Branching on symmetry in a 2-RDM bound: 6 electrons in 5 orbitals of 2-azetidinone with its C2–C3 bond stretched to 1.90 Å

2-azetidinone (C₃H₅NO, SMILES O=C1CCN1, with its heavy atoms numbered from the left), with its C2–C3 bond stretched from 1.53 to 1.90 Å. Its heavy atoms lie in the xy plane. Bond lengths in Å: O–C2 1.18; C2–N 1.33. We keep 6 electrons in 5 localized RHF/6-31G orbitals, and freeze the other 32. Filled in the mean field: 1 = πz(O–C2), 2 = p(O), 3 = σ(C2–C3). Empty: 4 = σ*(C2–C3), 5 = πz*(O–C2–N).

H = Σ h_pq E_pq + ½ Σ (pq|rs)(E_pq E_rs − δ_qr E_ps), where E_pq = a_p†a_q + b_p†b_q, and a and b annihilate up and down electrons. Our bounds are for this finite model, defined by these rounded integrals, with h_pq = h_qp, (pq|rs) = (qp|rs) = (rs|pq) and all others zero. All energies are in millihartree.
h11 = −2914, h22 = −2922, h33 = −2289, h44 = −1885, h55 = −2220, h15 = −246, h23 = 180, h24 = −178, h34 = −331
(11|11) = 620, (11|22) = 593, (11|33) = 307, (11|44) = 343, (11|55) = 489, (22|22) = 700, (22|33) = 288, (22|44) = 335, (22|55) = 446, (33|33) = 564, (33|44) = 526, (33|55) = 392, (44|44) = 533, (44|55) = 412, (55|55) = 533
(12|12) = 28, (13|13) = 8, (14|14) = 8, (15|15) = 133, (23|23) = 11, (24|24) = 49, (25|25) = 11, (34|34) = 152, (35|35) = 25, (45|45) = 23
(11|15) = 114, (11|23) = −28, (11|24) = 75, (11|34) = 86, (22|15) = 136, (22|23) = −26, (22|24) = 112, (22|34) = 69, (33|15) = −70, (33|23) = −3, (33|24) = −58, (33|34) = 25, (44|15) = −53, (44|23) = −5, (44|24) = −45, (44|34) = 23, (55|15) = −24, (55|23) = −30, (55|24) = 14, (55|34) = 119
(12|13) = −2, (12|14) = 5, (12|25) = 14, (12|35) = 3, (12|45) = 8, (13|14) = 6, (13|25) = 2, (13|35) = −13, (13|45) = −12, (14|25) = 6, (14|35) = −11, (14|45) = −10, (15|23) = 5, (15|24) = 60, (15|34) = −30, (23|24) = −2, (23|34) = −36, (24|34) = 9, (25|35) = −2, (35|45) = 23

We want a narrow window on the energy E of the lowest singlet. Does symmetry help more than further positivity conditions? The variational 2-RDM (two-electron reduced density matrix) lower bound, or bootstrap, is a semidefinite program. Its unknowns are the one- and two-body moments (expectation values), and it minimizes ⟨H⟩ under conditions that the true state meets. The moments that it finds, the minimizer, need not be those of any state. They can be taken real, and averaged over spin rotations and the changes of orbitals' signs that leave H unchanged. We start with the sum rules ⟨N⟩ = 6, ⟨E_pq N⟩ = 6⟨E_pq⟩ and ⟨S²⟩ = 0, and with ⟨O†O⟩ ≥ 0 for every O that removes two electrons (the P condition), adds two (Q) or moves one (G). Our plan from the start is to branch on a symmetry. In the first step we compare that with some cheap conditions, and then we set a target for the gap. At each later step we try further conditions, going on to larger ones, up to a limit, if none gains much. We shortlist them by their results, and from that list keep the cheapest that meets the target, or else the cheapest that gains at least two thirds as much as the best.

For orbital 1, say, α1 = a1†a1, β1 = b1†b1, α1′ = 1 − α1, n1 = E11, m1 = 2 − n1, S1 is its spin, and z1, s1 and d1 project on zero, single and double occupation. A configuration lists the number of electrons in each orbital. The upper bound comes from a trial state, here the lowest singlet eigenvector, at −9761.251. Its main configurations, with their weights rounded down, are 22200 94.9%, 22020 1.9%, 02202 1.4%, 11211 0.70%, 12111 0.19%, 12201 0.19%. Numbers are computed in floating point unless they are called proved. Proved bounds are rounded outwards. Unproved energies and gains can be off by 1 in their last digit, as we round them so that they add up. Working uses the printed numbers, an expectation value given without working uses the unrounded moments, and a 0 may be a small number rounded.

Step 1. P, Q and G give −9763.073, which leaves a gap of 1.822. We show a few of the moments, rounded, in units of 10⁻⁴. We mostly pick ones that differ a lot from the trial state's, or that a test below depends on.
moment | meaning | trial state | minimizer
m1m3 | holes in πz(O–C2) times holes in σ(C2–C3) | 40 | 113
m2n4 | holes in p(O) times electrons in σ*(C2–C3) | 161 | 212
m3n4 | holes in σ(C2–C3) times electrons in σ*(C2–C3) | 872 | 929
m3n5 | holes in σ(C2–C3) times electrons in πz*(O–C2–N) | 52 | 168
n4n5 | electrons in σ*(C2–C3) times electrons in πz*(O–C2–N) | 127 | 235
E43² | a pair from σ(C2–C3) to σ*(C2–C3) | −2813 | −2870
E41E53 | electrons from πz(O–C2) to σ*(C2–C3) and from σ(C2–C3) to πz*(O–C2–N) | 296 | 589
Against the trial state, the minimizer changes the terms of H that move no electrons by +2.38. Among the others, it saves most on moving two electrons from πz(O–C2) and σ(C2–C3) to σ*(C2–C3) and πz*(O–C2–N) (−1.18), then a pair from σ(C2–C3) to σ*(C2–C3) (−0.86), then a pair from πz(O–C2) to πz*(O–C2–N) (−0.80).
With K = n4 + n5 electrons excited, ⟨K(K − 1)⟩/⟨K⟩ would be 1 for double excitations alone. It is 1.04 in the trial state and 1.26 in the minimizer, whose excitations come in larger bunches.

To find the numbered tests, we scan thousands of simple inequalities at the minimizer, and pick a few that it breaks, favouring short ones with a large estimated gain.

(1) An odd number of electrons in p(O) and σ(C2–C3) leaves a net spin. With Y = m2 + m3 − 2 n4 + 1 and T = S2 + S3, Y + 2Tz is odd, so its square is at least 1, and averaging over rotations gives 3Y² + 4T² ≥ 3.
⟨Y²⟩ = ⟨1 + 3 m2 + 3 m3 + 2 z2 + 2 z3 + 8 d4 + 2 m2m3 − 4 m2n4 − 4 m3n4⟩ = 10000 + 3(142) + 3(471) + 2(18) + 2(223) + 8(241) + 2(67) − 4(212) − 4(929) = 9819
⟨T²⟩ = ⟨¾ s2 + ¾ s3 + 2 S2·S3⟩ = ¾(107) + ¾(24) + 2(−13) ≈ 72
⟨3Y² + 4T² − 3⟩ = 3(9819) + 4(72) − 30000 = −255, which is impossible. The trial state gives 90.

Erdahl's T1 condition is ⟨O†O + OO†⟩ ≥ 0 for any sum O of products of three annihilators. The three-body terms cancel. Braces limit O to some orbitals. Three sets in braces give the orbitals for each of O's three factors. Doublet or quartet limits O to that spin. We can ask that a few orbitals have a positive reduced density matrix, with only the electron numbers and spins that the other orbitals can complete. Its higher moments are new unknowns, shared with any other condition on those orbitals.
A condition's cost is its number of Lagrange multipliers: one for an equation or inequality, and r(r + 1)/2 for each spin block with r rows, which makes 1000 for P, Q and G. Its least eigenvalue is that of its matrix at the current minimizer, in the moments' units, with a row for each distinct product of operators. Its gain is the rise in the bound when we add it and solve again. A density matrix has a row for each allowed state. Higher moments are chosen to make the least eigenvalue as large as possible, even where kept conditions share them.
To search for good orbitals for a type of condition, we estimate the gains of many choices, solve with up to three of the most promising, and list the best. Other candidates may just take the orbitals of a numbered test. In all we solve with 7 conditions, and list 5.
condition | cost | least eigenvalue | gain
(1) for every choice of orbitals | 30 | – | 0.132
doublet T1 on {1,3}{1,3}{4,5} | 36 | −22 | 0.297
T1 on {2,3,4} | 37 | −18 | 0.296
T1 on {1,3}{1,3}{4,5} | 39 | −22 | 0.297
density matrix of {2,3,4} | 91 | −2.3 | 0.526

Now consider symmetry. Every term of H changes the number of electrons in {1,5} by an even amount, so an eigenstate can be taken to have a definite parity there, which is that of the number of singly occupied orbitals.
{1,5} is even in the trial state, which requires −s1 + s5 = 0. The minimizer has ⟨−s1 + s5⟩ = −127 + 87 = −40, which shows that it mixes in the other parity.

We can add the density matrix of such a set with both parities, or branch: solve once with only its even states and once with only its odd ones, and take the lower of the two bounds.
orbitals | both parities | even | odd | gain
{1,5} | −9763.006 | −9762.639 | −9487.139 | 0.434
As planned, we branch on {1,5}, which gains less than the best of the conditions above, even though we put a low cap on their cost. The density matrix with both parities already gives 0.067 of that gain. Adding all of T1 instead would gain 1.487 at a cost of 875. The odd branch is already above the trial state, so only the even one needs more work, and its gap is 1.388. We set a target of 0.15. From now on, a density matrix keeps only the states that can occur in that branch.

Step 2. The unit is now 10⁻⁵.
moment | meaning | trial state | minimizer
z3 | σ(C2–C3) empty | 2080 | 2201
m1n5 | holes in πz(O–C2) times electrons in πz*(O–C2–N) | 7505 | 7994
m3n5 | holes in σ(C2–C3) times electrons in πz*(O–C2–N) | 519 | 1267
n4n5 | electrons in σ*(C2–C3) times electrons in πz*(O–C2–N) | 1266 | 2106
E51² | a pair from πz(O–C2) to πz*(O–C2–N) | −24307 | −24948
⟨K(K − 1)⟩/⟨K⟩ is 1.22, against 1.04 in the trial state.

(2) This tests the amplitude for moving two electrons from πz(O–C2) and σ*(C2–C3) to σ(C2–C3) and πz*(O–C2–N) with the T1 operators u = a1a3b5, v = b1a3a5 and w = a1b1a4, writing (u,v) for ⟨u†v + vu†⟩.
(u,u) = ⟨α1α3β5 + α1′α3′β5′⟩ = ⟨½ n5 + ¼ m1m3 − ¼ m1n5 − ¼ m3n5 + ⅓ S1·S3 − ⅓ S1·S5 − ⅓ S3·S5⟩ = ½(4714) + ¼(801) − ¼(7994) − ¼(1267) + ⅓(−116) − ⅓(−726) − ⅓(119) ≈ 406
(v,v) = ⟨β1α3α5 + β1′α3′α5′⟩ = ⟨½ n5 + ¼ m1m3 − ¼ m1n5 − ¼ m3n5 − ⅓ S1·S3 − ⅓ S1·S5 + ⅓ S3·S5⟩ = ½(4714) + ¼(801) − ¼(7994) − ¼(1267) − ⅓(−116) − ⅓(−726) + ⅓(119) ≈ 562
(w,w) = ⟨α1β1α4 + α1′β1′α4′⟩ = ⟨½ n4 + z1 − ½ m1n4⟩ = ½(5781) + 1751 − ½(1649) = 3817
(u,v) = ⟨−a1†b5†b1a5⟩ = ⟨⅔ S1·S5⟩ = ⅔(−726) = −484
(u,w) = ⟨−a3†b5†b1a4⟩ = ⟨−⅙ E31E54 − ⅓ E51E34⟩ = −⅙(2653) − ⅓(−1302) ≈ −8.2
(v,w) = ⟨−a3†a5†a4a1⟩ = ⟨−⅙ E31E54 + ⅙ E51E34⟩ = −⅙(2653) + ⅙(−1302) ≈ −659
For O = 7u + 7v + w, (O,O) = 49(406) + 49(562) + 3817 + 98(−484) + 14(−8.2) + 14(−659) ≈ −5524, which is impossible. The trial state gives 1237.

(3) W = S2·S3 − 3 S3·S5 vanishes unless σ(C2–C3) has an unpaired electron. If only orbital 2 has one too, W ≥ −¾, and if only 5 has, W ≥ −¾. If both have, W is −½ in the quartet and ½ ± ½√13 in the doublets. So, rounding down, W ≥ −(11/8) s3.
⟨(11/8) s3 + S2·S3 − 3 S3·S5⟩ = (11/8)(196) + (−103) − 3(119) = −190.5, which is impossible. The trial state gives 304.

T2 is like T1, but for products of a creator followed by two annihilators. T2′ extends T2 by letting each of its two squares add its own single annihilators, on any of the same orbitals, to O.
We solve with 14 conditions, and list 7.
condition | cost | least eigenvalue | gain
(2) with any coefficients | 6 | −58 | 0.150
doublet T2 on {2,3,4}†{1}{5} | 21 | −84 | 0.048
T1 on {1}{1,3}{4,5} | 24 | −171 | 0.347
T1 on {2,3,4} | 37 | −86 | 0.123
density matrix of {2,3,4} | 49 | −47 | 0.336
T2′ on {2,3}†{3}{5} | 58 | −105 | 0.072
(3) for every choice of orbitals | 60 | – | 0.045
We keep T1 on {1}{1,3}{4,5}, and the gap falls to 1.041.

Step 3. The unit is now 10⁻⁴.
moment | meaning | trial state | minimizer
m1n5 | holes in πz(O–C2) times electrons in πz*(O–C2–N) | 750 | 779
m3n5 | holes in σ(C2–C3) times electrons in πz*(O–C2–N) | 52 | 95
n4n5 | electrons in σ*(C2–C3) times electrons in πz*(O–C2–N) | 127 | 173
E42² | a pair from p(O) to σ*(C2–C3) | −617 | −759
E53E54 | electrons from σ(C2–C3) to πz*(O–C2–N) and from σ*(C2–C3) to πz*(O–C2–N) | −2 | −24

(4) This tests the amplitude for moving a pair from σ*(C2–C3) to πz*(O–C2–N) with the T1 operators u = a1a5b5, v = a1a3b4, w = a1b3a4 and x = a1a4b4.
(u,u) = ⟨α1α5β5 + α1′α5′β5′⟩ = ⟨½ m1 + d5 − ½ m1n5⟩ = 10
(v,v) = ⟨α1α3β4 + α1′α3′β4′⟩ = ⟨½ n4 + ¼ m1m3 − ¼ m1n4 − ¼ m3n4 + ⅓ S1·S3 − ⅓ S1·S4 − ⅓ S3·S4⟩ = 34
(w,w) = ⟨α1β3α4 + α1′β3′α4′⟩ = ⟨½ n4 + ¼ m1m3 − ¼ m1n4 − ¼ m3n4 − ⅓ S1·S3 + ⅓ S1·S4 − ⅓ S3·S4⟩ = 53
(x,x) = ⟨α1α4β4 + α1′α4′β4′⟩ = ⟨½ m1 + d4 − ½ m1n4⟩ = 390
(u,v) = ⟨a5†b5†b4a3⟩ = ⟨½ E53E54⟩ = −12
(u,w) = ⟨−a5†b5†b3a4⟩ = ⟨−½ E53E54⟩ = 12
(u,x) = ⟨a5†b5†b4a4⟩ = ⟨½ E54²⟩ = 53
(v,w) = ⟨−a3†b4†b3a4⟩ = ⟨⅔ S3·S4⟩ = −2
(v,x) = ⟨−a4†a3α1′ + a4†a3β4⟩ = ⟨½ E43n4 − ⅙ E43m1 − ⅙ E41E13⟩ = 18
(w,x) = ⟨b4†b3α1′ − b4†b3α4⟩ = ⟨−½ E43n4 + ⅓ E43m1 − ⅙ E41E13⟩ = −32
For O = 12u + 4v − 3w − 2x, (O,O) = 144(10) + 16(34) + 9(53) + 4(390) + 96(−12) − 72(12) − 48(53) − 24(−2) − 16(18) + 12(−32) = −1163, which is impossible. The trial state gives 1218. Mixing in 1163/2381 ≈ 49% of the trial state would repair it, so alone it can close at most that much of the gap.

We solve with 11 conditions, and list 6.
condition | cost | least eigenvalue | gain
(4) alone | 1 | – | 0.039
T1 on {1,2} | 3 | 9697 | 0.000
(4) with any coefficients | 10 | −6.7 | 0.043
density matrix of {2,3,4} | 49 | −3.2 | 0.290
T1 on {1}{4,5}{1,3,4,5} | 61 | −7.0 | 0.062
doublet T2 on {3,4,5}†{5}{1,2} | 78 | −1.8 | 0.002
We keep the density matrix of {2,3,4}, and the gap falls to 0.751.

Step 4.
moment | meaning | trial state | minimizer
m2 | holes in p(O) | 122 | 133
m1n5 | holes in πz(O–C2) times electrons in πz*(O–C2–N) | 750 | 772
S1·S4 | spin correlation of πz(O–C2) and σ*(C2–C3) | 7 | 11
E51² | a pair from πz(O–C2) to πz*(O–C2–N) | −2431 | −2468
E51E43 | electrons from πz(O–C2) to πz*(O–C2–N) and from σ(C2–C3) to σ*(C2–C3) | 559 | 625
Against the trial state, the minimizer changes the terms of H that move no electrons by +1.40. Among the others, it saves most on moving a pair from πz(O–C2) to πz*(O–C2–N) (−0.49), then two electrons from πz(O–C2) and σ(C2–C3) to σ*(C2–C3) and πz*(O–C2–N) (−0.41), then a pair from p(O) to σ*(C2–C3) (−0.41).

(5) This tests the amplitude for moving two electrons from πz(O–C2) and σ*(C2–C3) to σ(C2–C3) and πz*(O–C2–N) with the T1 operators u = a1b4a5, v = b1a4a5, w = a1a4b5 and x = a3a5b5.
(u,u) = ⟨α1β4α5 + α1′β4′α5′⟩ = ⟨½ m1 − ¼ m1n4 − ¼ m1n5 + ¼ n4n5 − ⅓ S1·S4 + ⅓ S1·S5 − ⅓ S4·S5⟩ = 6
(v,v) = ⟨β1α4α5 + β1′α4′α5′⟩ = ⟨½ m1 − ¼ m1n4 − ¼ m1n5 + ¼ n4n5 − ⅓ S1·S4 − ⅓ S1·S5 + ⅓ S4·S5⟩ = 42
(w,w) = ⟨α1α4β5 + α1′α4′β5′⟩ = ⟨½ m1 − ¼ m1n4 − ¼ m1n5 + ¼ n4n5 + ⅓ S1·S4 − ⅓ S1·S5 − ⅓ S4·S5⟩ = 61
(x,x) = ⟨α3α5β5 + α3′α5′β5′⟩ = ⟨½ m3 + d5 − ½ m3n5⟩ = 369
(u,v) = ⟨−a1†b4†b1a4⟩ = ⟨⅔ S1·S4⟩ = 7
(u,w) = ⟨−a4†b5†b4a5⟩ = ⟨⅔ S4·S5⟩ = −12
(u,x) = ⟨−a3†b5†b4a1⟩ = ⟨−⅓ E31E54 − ⅙ E51E34⟩ = −54
(v,w) = ⟨−a1†b5†b1a5⟩ = ⟨⅔ S1·S5⟩ = −48
(v,x) = ⟨a3†b5†b1a4⟩ = ⟨⅙ E31E54 + ⅓ E51E34⟩ = −2
(w,x) = ⟨a3†a5†a4a1⟩ = ⟨⅙ E31E54 − ⅙ E51E34⟩ = 57
For O = 5u − 3v − 2w + x, (O,O) = 25(6) + 9(42) + 4(61) + 369 − 30(7) − 20(−12) + 10(−54) + 12(−48) − 6(−2) − 4(57) = −161, which is impossible. The trial state gives 22.2.

We solve with 21 conditions, and list 10.
condition | cost | least eigenvalue | gain
(5) with any coefficients | 10 | −4.1 | 0.056
T1 on {5}{1,3}{4,5} | 24 | −4.1 | 0.056
density matrix of {1,3,5} | 33 | −1.5 | 0.065
T1 on {1,2,3} | 37 | 9506 | 0.000
density matrix of {1,3,4,5} | 154 | −3.7 | 0.449
quartet T2 on {1,2,3}†{1,4,5}{3,4,5} | 171 | −6.3 | 0.151
T1 on {4,5}{1,3,4}{1,3,5} | 181 | −7.2 | 0.144
T1 on {1,3,4,5} | 220 | −7.2 | 0.157
quartet T2 on {1,2,3,4,5}†{1,4,5}{3,4,5} | 465 | −11 | 0.331
doublet T2 on {1,3,5}†{1,5}{3,4,5} | 561 | −8.7 | 0.169
We keep the density matrix of {1,3,4,5}, and the gap falls to 0.302.

Step 5.
moment | meaning | trial state | minimizer
m1 | holes in πz(O–C2) | 432 | 439
n5 | electrons in πz*(O–C2–N) | 439 | 447
m1n5 | holes in πz(O–C2) times electrons in πz*(O–C2–N) | 750 | 766
E42² | a pair from p(O) to σ*(C2–C3) | −617 | −677
E51² | a pair from πz(O–C2) to πz*(O–C2–N) | −2431 | −2461

A triangle inequality says that the probabilities of an occupation pattern on three spin orbitals and of its opposite have a nonnegative sum.
We solve with 7 conditions, and list 4.
condition | cost | least eigenvalue | gain
density matrix of {1,2,4,5} | 154 | −0.46 | 0.229
T1 on {1,2,3,4} | 220 | 0.59 | 0.000
all triangle inequalities | 240 | 0.32 | 0.000
quartet T2 on {1,2,3,4,5}†{1,4,5}{3,4,5} | 465 | −0.66 | 0.008
The last addition has cut the gain of quartet T2 on {1,2,3,4,5}†{1,4,5}{3,4,5} from 0.331 to 0.008. We keep the density matrix of {1,2,4,5}, and the gap falls to 0.073.

That meets the target. Without branching, the same additions and the density matrix of {1,5} with both parities would leave 0.088. For comparison, the even branch would leave 0.308 with all of T1 at a cost of 875, or 0.011 with all of T2′ at a cost of 10455.

For the conditions that we kept, the Lagrange multipliers write H as a constant plus terms with nonnegative expectation values (a sum-of-squares certificate, too long to print). Rounding them and the trial state, checking in exact arithmetic and rounding the result outwards proves that the odd branch is at least −9487.139, and that −9761.324 ≤ E ≤ −9761.251.
Evaluating the certificate in the trial state shows where the remaining gap is, rounded so as to add up: 0.022 in Q, 0.043 in G, 0.003 in the density matrix of {2,3,4}, 0.002 in the density matrix of {1,3,4,5} and 0.003 in the density matrix of {1,2,4,5}. The other conditions have under 0.001 each.